Weighted Anderson clusters for a spin-(½, 1) Heisenberg strip with two sites, three triangles and one pentagon per cell

Each cell n ∈ ℤ has spins aₙ and bₙ of lengths ½ and 1 (ħ = 1), and

H = Σₙ [aₙ·bₙ + aₙ·aₙ₊₁ + 0.25 (aₙ·bₙ₊₁ + bₙ·aₙ₊₁) + 2 bₙ·bₙ₊₂].

Bound the ground-state energy per cell, e, by sharing each coupling among its copies in a finite cluster, equally and then optimally.

Gaps come from the printed, rounded bounds.

If the translates of K add up to H, then e is at least K's lowest level. All bounds are verified and rounded outwards. On the consecutive sites b₁, a₂, b₂, a₃, b₃ (written b₁…b₃), equal shares give

K = (1/2) (a₂·b₂ + a₃·b₃) + a₂·a₃ + (1/4) a₂·b₃ + (1/8) (b₁·a₂ + b₂·a₃) + 2 b₁·b₃.

The sectors of K begin at −4.460 for total spin 0 (4 multiplets), −4.8751 for 1 (9), −3.536 for 2 (8), −1.247 for 3 (4) and 3 for 4 (1). So e ≥ −4.876.

The lowest multiplet has ⟨a₂·b₂⟩ = −0.52 and ⟨a₃·b₃⟩ = −0.18; ⟨b₁·a₂⟩ = −0.13 and ⟨b₂·a₃⟩ = 0.39. To first order, moving part of a positive coupling to a copy with a higher mean raises the level. Optimizing and rounding gives

K = 0.4 a₂·b₂ + 0.6 a₃·b₃ + a₂·a₃ + 0.25 a₂·b₃ − 0.2 b₁·a₂ + 0.45 b₂·a₃ + 2 b₁·b₃.

For total spin 0, with b₁ + a₂ and b₁ + a₂ + b₂ of lengths (½, ½), (3/2, ½), (½, 3/2) or (3/2, 3/2), the matrix is [[139/180, 46√2/45, 101√2/90, 11√10/36], [46√2/45, −1199/360, −11/36, 23√5/45], [101√2/90, −11/36, −88/45, 37√5/90], [11√10/36, 23√5/45, 37√5/90, −215/72]]. The sectors of K begin at −4.758 for total spin 0, −4.757 for 1, −3.558 for 2, −1.227 for 3 and 3 for 4. So e ≥ −4.758. This cluster's −4.754 in the table below uses the shares before rounding.

Matrix-product states of bond dimension χ give e ≤ −2.837 (χ = 2), −3.174 (χ = 4), −3.296 (χ = 8), −3.329 (χ = 16), −3.353 (χ = 32) and −3.361 (χ = 48). For 10 of the 12 clusters tried, picked by their results, the table has the lower bound with equal shares, that level's total spin, and the bound with optimized shares. A gap is the distance to −3.361 as a fraction of |e| ≈ 3.361.

cluster | spins | states | equal shares | total spin | gap | optimized | gap | time
b₁…b₃ | 5 | 108 | −4.876 | 1 | 45% | −4.754 | 41% | 0.03 s
a₁…b₃ | 6 | 216 | −4.614 | ½ | 37% | −4.561 | 36% | 0.03 s
b₁…b₄ | 7 | 648 | −4.578 | ½ | 36% | −4.561 | 36% | 0.1 s
a₁…b₄ | 8 | 1296 | −4.599 | 0 | 37% | −4.561 | 36% | 0.3 s
b₁…a₅ | 8 | 1296 | −4.641 | 0 | 38% | −4.561 | 36% | 0.2 s
a₁…a₅ | 9 | 2592 | −4.545 | ½ | 35% | −4.526 | 35% | 0.5 s
b₁…b₅ | 9 | 3888 | −3.993 | 1 | 19% | −3.651 | 8.6% | 1 s
a₁…b₅ | 10 | 7776 | −4.021 | ½ | 20% | −3.642 | 8.4% | 2 s
b₁…a₆ | 10 | 7776 | −3.952 | ½ | 18% | −3.646 | 8.5% | 3 s
a₁…a₆ | 11 | 15552 | −3.984 | 1 | 19% | −3.641 | 8.3% | 6 s

So −3.641 ≤ e ≤ −3.361. The lower bound comes from the row a₁…a₆, by a separate certificate that is not printed. On b₁…a₅ optimizing gains 0.080. With the rest kept equal, reweighting aₙ·bₙ and aₙ·aₙ₊₁ alone recovers 81% of the unrounded gain; aₙ·bₙ₊₁ and bₙ·aₙ₊₁ alone, 76%; bₙ·bₙ₊₂ alone, 5% (separate gains need not add up).

On a₁…a₆, the rounded shares below, listed from left to right, prove e ≥ −3.645. This cluster's −3.641 in the table above uses the shares before rounding. At the optimum, some state of the lowest level gives all copies of a term one mean. The means are uncertified.

term | copies' means at equal shares | new shares | common mean at the optimum | trial state
aₙ·bₙ | −0.74, −0.16, −0.08, −0.15, −0.55 | 0.03, 0.06, 0.75, 0.1, 0.06 | −0.413 | −0.409
aₙ·aₙ₊₁ | −0.30, −0.35, −0.54, −0.20, −0.48 | 0.1, 0.35, 0.37, 0.15, 0.03 | −0.308 | −0.273
aₙ·bₙ₊₁ | −0.0002, −0.15, 0.03, 0.07 | 0.01, 0.2, 0.04, 0 | 0.006 | 0.007
bₙ·aₙ₊₁ | 0.23, −0.06, −0.03, −0.03, 0.32 | −0.02, 0.03, 0.2, 0.03, 0.01 | 0.007 | 0.007
bₙ·bₙ₊₂ | −1.47, −1.96, −1.50 | 0.99, 0.02, 0.99 | −1.461 | −1.341

Periodic rings have the uncertified energies per cell −3.1043 for 5 cells (above [−3.641, −3.361]) and −2.5635 for 6 (above).

With coupling J on bₙ·bₙ₊₂, the cluster b₁…b₃ has these rounded best shares. The upper bounds use χ ≤ 16.

J | equal-share bound | shares of aₙ·bₙ | bₙ·aₙ₊₁ | e ≥ | e ≤
0.5 | −1.946 | 0.35, 0.65 | −0.05, 0.3 | −1.831 | −1.468
1 | −2.904 | 0.4, 0.6 | −0.1, 0.35 | −2.778 | −2.042
3 | −6.865 | 0.45, 0.55 | −0.2, 0.45 | −6.752 | −4.664
4 | −8.859 | 0.45, 0.55 | −0.2, 0.45 | −8.752 | −6.013